25 particles with the Gaussian core exp(−2r²) in a periodic 3D cell

25 identical classical particles lie in a periodic cell of volume 25, which is the primitive cell of a bcc lattice. They and their images interact by v(r) = exp(−2r²). Enclose e₀, the least value of the energy per particle e.

Bounds, including those on the frustration, are rounded outwards (lower ones down, upper ones up). Gaps come from the printed bounds.

The edges are 3.19, 3.19, 3.19, and the wave exp(2πik·x) with indices (n₁ n₂ n₃) has k² = q/6.786, where q = n₁² + n₂² + n₃² + n₁n₂ + n₁n₃ + n₂n₃. Take Ewald's split v = s + w with w = v and s = 0, as this Gaussian is wide, and let a hat denote the Fourier transform. Then e = b + ½ Σ s(r) + ½ Σ m ŵ(k). The first sum is over a particle's partners and images, averaged over particles, and the second over k ≠ 0, with m = |Σ exp(2πik·x)|²/625. The constant is b = [ŵ(0) − w(0)]/2 = 0.484351. Both sums are nonnegative, so e₀ ≥ 0.4843.

A Bravais lattice fits if its reciprocal basis has integer indices with determinant ±25. The best found are:
basis | q | first three r (partners) | ½ Σ m ŵ | e, at most
(1 0 2) (1 −3 0) (3 −1 −3) | 7, 7, 10 | 0.963 (2), 1.083 (2), 1.151 (2) | 0.03197 | 0.51633
(1 1 1) (2 −3 2) (2 2 −3) | 6, 9, 9 | 1.042 (6), 1.222 (6), 1.606 (6) | 0.0356 | 0.5200
(1 0 2) (0 3 −1) (3 −1 −2) | 7, 7, 7 | 0.989 (2), 1.029 (4), 1.233 (2) | 0.0381 | 0.5225
(1 −3 1) (1 0 2) (3 1 −2) | 6, 7, 9 | 0.955 (2), 1.042 (2), 1.11 (2) | 0.0418 | 0.5262
The best of 304 numerical descents is lower by 0.00127. A particle's nearest partners average 0.080 at 0.96, 0.24 at 0.98–0.99, 2.88 at 1.00–1.08, 6 at 1.09–1.19, 1.44 at 1.20–1.25 and 0.72 at 1.26–1.28, and its verified energy gives e₀ ≤ 0.51506.

Following Delsarte and Yudin, move a function g(x) = Σ g_k cos(2πk·x)/25 from the first sum to the second. Both stay nonnegative if g lies below s summed over images and g_k ≥ −ŵ(k), and the bound rises by [g₀ − g(0)]/2. Linear programs find g, and Taylor bounds on boxes prove the inequality. Gaps are relative to the 0.0307 between b and the upper bound. Unused waves have g_k = 0, so their ½ Σ m ŵ is dropped, which is listed for the best trial on the same scale. The relaxed (dual) optimum can give an unused wave an impossible m ≤ −0.002, and the first with k² < 5.5 is named.
q up to | waves | lower bound | gap | dropped | violated | seconds
2 | 18 | no gain | – | 99% | – | 0.06
4 | 54 | no gain | – | 95% | – | 0.06
8 | 140 | 0.4851 | 98% | 30% | m(3 2 −2) = −0.072 | 0.3
16 | 380 | 0.50732 | 25% | under 0.1% | m(4 1 −1) = −0.11 | 0.4
24 | 682 | 0.50832 | 22% | under 0.1% | m(6 −1 −1) = −0.084 | 1.1
33 | 1156 | 0.50834 | 22% | under 0.1% | m(7 −1 −3) = −0.0088 | 1.4
So 0.50834 ≤ e₀ ≤ 0.51506.

Some waves of the best certificate, with m averaged over those related by symmetry (uncertified; 0 means zero within the solvers' tolerance):
indices | number | q | k | ŵ | ŵ + g_k | m, relaxed | m, trial
(1 0 0) | 12 | 1 | 0.384 | 0.951 | 0.827 | 0 | 5×10⁻⁵
(1 1 −1) | 6 | 2 | 0.543 | 0.460 | 0.370 | 0 | 4×10⁻⁵
(2 0 −1) | 24 | 3 | 0.665 | 0.222 | 0.159 | 0 | 0.0002
(2 0 0) | 12 | 4 | 0.768 | 0.107 | 0.0624 | 0 | 0.0013
(2 1 −1) | 24 | 5 | 0.858 | 0.0519 | 0.0230 | 0 | 0.00094
(3 −1 −1) | 8 | 6 | 0.940 | 0.0251 | 0.00436 | 0 | 0.0017
(3 0 −1) | 48 | 7 | 1.016 | 0.0121 | 0 | 0.027 | 0.062
(2 2 −2) | 6 | 8 | 1.086 | 0.00586 | 2.2×10⁻⁵ | 0 | 0.063
(3 0 0) | 12 | 9 | 1.152 | 0.00283 | 0 | 0.58 | 0.28
(3 1 −2) | 24 | 9 | 1.152 | 0.00283 | 0 | 0.17 | 0.062
(3 1 −1) | 24 | 10 | 1.214 | 0.00137 | 0 | 0.021 | 0.13
(4 −1 −1) | 24 | 11 | 1.273 | 0.000661 | 3.3×10⁻⁵ | 0 | 0.0064
(4 0 −1) | 48 | 13 | 1.384 | 0.000154 | 0.0013 | 0 | 0.018
Over all waves, and from unrounded values, the trial's ½ Σ (ŵ + g_k) m is 51% of the gap, with 8% from (4 0 −1), and its pairs' s − g is the rest.

The infinite bcc crystal has e = 0.507931. This cell provably frustrates it, by between 0.00040 and 0.0072 per particle.